A stack of two layers of electrons

Fermions with the Coulomb interaction fill parallel planes, each with density 1/(πr_s²) and a neutralizing background in that plane, with no tunnelling. In Hartree units, we bound the ground-state energy per particle, ε, for d = 10, 30 and 40.

Layer | Height z | Charge | r_s | Flavours | Principal masses
1 | 0 | −1 | 15 | 2 | 1
2 | d | −1 | 15 | 2 | 0.5, 2.5

Bounds on ε are rounded outwards (lower ones down, upper ones up). Gaps and the trial's gain come from the printed numbers.

A layer with ν flavours has kinetic energy at least t = 1/(ν m r_s²), and its Fermi sea has the exchange energy −8/(3π√ν r_s), with m the masses' geometric mean and exchange reduced by the ellipse. From above, each layer is independently a sea, a polarized sea or a crystal (a polarized determinant of Gaussians on a triangular lattice). Let x be its share of the particles.

Layer | Share x | t | Exchange | Best state | Kinetic | Potential
1 | 1/2 | 0.0022222 | −0.0400 | crystal | 0.00890 | −0.06627
2 | 1/2 | 0.0019876 | −0.0385 | crystal | 0.00923 | −0.06495
So Σxt = 0.00210 and ε ≤ −0.0565.

From below (Onsager, Lieb–Narnhofer), smear each charge of layer i, and its background, over a ball of radius Rᵢ, and let zᵢⱼ be the layers' distances. By Newton's theorem that can only lower repulsion. The smeared energy is positive, once the self-energies 3x/(5R) are added. A sheet's potential is −2πn|z|, so unsmearing the backgrounds costs xᵢ⟨|zᵢⱼ + h − h′| − zᵢⱼ⟩/r_s,j² for each ordered pair of layers, h and h′ being heights in their balls. Within a layer that's 18xR/(35r_s²). For hollow shells 3/5 and 18/35 become 1/2 and 2/3.

d = 10 | 1 | 2
R | 13.2 | 13.2
R/r_s | 0.88 | 0.88
self-energy | 0.02273 | 0.02273
own background | 0.01509 | 0.01509
The overlap 1–2 (13.2 + 13.2 > 10) costs 0.00405. So ε ≥ 0.00210 − 0.04546 − 0.03018 − 0.00405, which certifies −0.0776.

d = 30 | 1 | 2
R | 16.2 | 16.2
R/r_s | 1.1 | 1.1
self-energy | 0.01852 | 0.01852
own background | 0.01851 | 0.01851
The overlap 1–2 costs less than 0.00001. So ε ≥ 0.00210 − 0.03704 − 0.03702 − 0.00001, which certifies −0.0720.

d = 40 | 1 | 2
R | 16.2 | 16.2
R/r_s | 1.1 | 1.1
self-energy | 0.01852 | 0.01852
own background | 0.01851 | 0.01851
No two layers' balls overlap. So ε ≥ 0.00210 − 0.03704 − 0.03702, which certifies −0.0720.

ε ≥ | d = 10 | d = 30 | d = 40
equal shells | −0.0811 (R = 10.5) | −0.0749 (R = 13) | −0.0749 (R = 13)
unequal shells | −0.0811 | −0.0749 | −0.0749
unequal balls | −0.0776 | −0.0720 | −0.0720
best gap/0.0586, the trial's gain over Σxt | 36% | 26% | 26%